Rydberg blockade on a 13-site patch of the kagome lattice, at detuning Δ = 3

13 atoms sit on a triangular grid of spacing 1 (dots are empty):
   .   1   .   .
 2   3   4   5   .
   6   .   7   .
 8   9  10  11  12
   .  13   .   .
A radius of 1.9 blockades 32 pairs. No such pair may be doubly excited. In units of half the Rabi frequency, H = −Σ σˣᵢ − Δk on the allowed configurations, where k counts excited atoms and Δ = 3. Bound the lowest energy E₀.

Bounds, including those on Hψ/ψ, ⟨k⟩ and the cliques' levels, are rounded outwards (lower ones down, upper ones up) unless marked ≈. Widths come from the printed bounds.

Keeping the blockade only inside the cliques {1,2,3}, {4,6,10}, {5}, {7,11,12}, {8,9,13} enlarges the space, which can only lower the energy. Each clique is then a superatom whose drive grows as √size, with lowest level −(3 + √(9 + 4×3))/2 > −3.792 and −(3 + √(9 + 4×1))/2 > −3.303, so E₀ ≥ −4×3.792 − 3.303 = −18.471.

Off-diagonal elements are ≤ 0, so E₀ ≥ min Hψ/ψ for any ψ > 0 (Barta). The N(k) configurations with k excitations leave at most F(k) atoms free to be excited. Take ψ = 1.42ᵏ. Then Hψ/ψ (last column) is lowest for an excited set that leaves the most free:
k | N | such a set | its free atoms | F | −k/1.42 − 3k − 1.42F ≥
0 | 1 | {} | {1…13} | 13 | −18.46
1 | 13 | {12} | {1…6,8,9,10,13} | 10 | −17.91
2 | 46 | {5,12} | {2,3,6,8,9,10,13} | 7 | −17.35
3 | 50 | {2,5,12} | {9,10,13} | 3 | −15.38
4 | 16 | {3,5,8,10} | {12} | 1 | −16.24
5 | 1 | {3,5,8,10,12} | {} | 0 | −18.53
So this ψ gives E₀ ≥ −18.53. From above, ψ = 8.4ᵏ weights the rows by N×70.56ᵏ, mostly k = 4 (18.3%) and k = 5 (80.8%). The unrounded weights give ⟨k⟩ ≥ 4.800, so E₀ ≤ −(3 + 2/8.4)⟨k⟩ ≤ −15.54.

Now let ψ be any function of k. Barta gives E₀ ≥ −16.85 if every ratio r(k) = ψ(k+1)/ψ(k) has F(k)r(k) ≤ 16.85 − 3k − k/r(k−1). Rounding each down:
  r(0) = 16.85/13 → 1.296
  r(1) = (16.85 − 3 − 1/1.296)/10 → 1.307
  r(2) = (16.85 − 6 − 2/1.307)/7 → 1.331
  r(3) = (16.85 − 9 − 3/1.331)/3 → 1.865
  r(4) = (16.85 − 12 − 4/1.865)/1 → 2.705
and finally 16.85 − 15 − 5/2.705 ≈ 0.0016 ≥ 0. This is a tridiagonal eigenproblem with squared off-diagonals (k+1)F(k) = 13, 20, 21, 12, 5. Rayleigh's upper bound replaces F(k) by its mean (k+1)N(k+1)/N(k), giving 13, 2²×46/13 ≈ 14.2, 3²×50/46 ≈ 9.78, 4²×16/50 ≈ 5.12, 5²×1/16 ≈ 1.56.

Or each excited atom brings its own factor:
atoms | neighbours | factor | true occupation ≈
12 | 12: {7,11} | 2.23 | 0.92
1 | 1: {2,3,4,5} | 0.76 | 0.001
2 | 2: {1,3,6,8} | 0.76 | 0.001
5 | 5: {1,4,7,11} | 2.23 | 0.91
8 | 8: {2,6,9,13} | 2.23 | 0.91
13 | 13: {8,9,10,11} | 0.76 | 0.001
11 | 11: {5,7,10,12,13} | 0.76 | <0.0001
3 | 3: {1,2,4,6,7,9} | 2.23 | 0.91
4 | 4: {1,3,5,6,7,10} | 0.76 | <0.0001
6 | 6: {2,3,4,8,9,10} | 0.76 | <0.0001
9 | 9: {3,6,7,8,10,13} | 0.76 | <0.0001
10 | 10: {4,6,7,9,11,13} | 2.23 | 0.91
7 | 7: {3,4,5,9,10,11,12} | 0.76 | <0.0001
Of the 127 configurations, none is worse than the first of these three:
  {2,4,9,11} excited, none free: −12 − 4/0.76 ≥ −17.264
  {1,6,7,13} excited, none free: −12 − 4/0.76 ≥ −17.264
  {3,5,8,10,12} excited, none free: −15 − 5/2.23 ≥ −17.243
So E₀ ≥ −17.264, against −18.53 with one factor.

Barta's and Rayleigh's bounds, each optimized separately, with parameters counted after symmetry and widths relative to the 1.52062 that driving provably gains below −15:
  ψ(k), from the two tridiagonal eigenvalues (5 parameters): [−16.8489, −15.5904], 83%
  a factor per excited atom (13 parameters): [−17.2439, −16.5203], 48%
  × a function of k (17 parameters): [−16.5960, −16.5204], 5.0%
  × a factor per free atom (29 parameters, 0.2 s): [−16.5240, −16.5206], 0.22%
  × pair factors at distance 2 in the blockade graph (63 parameters, 0.4 s): [−16.52079, −16.52062], 0.011%
  eigenvector (all 127 configurations): [−16.52063, −16.52062]

With 63 parameters, the ψ found by minimizing ⟨H⟩ has min Hψ/ψ ≈ −19.11, while Barta's best ψ has ⟨H⟩ ≈ −16.520613.

Eigenvectors also give E₀ ≥ −15.3855 at Δ = 2.75 and −17.6701 at 3.25. By concavity in Δ, the ground state's ⟨k⟩ lies between 4(16.52062 − 15.3855) = 4.54048 and 4(17.6701 − 16.52062) = 4.59792. So a measurement finds the one maximum independent set with probability ≥ ⟨k⟩ − 4 ≥ 0.54048 (numerically 0.64).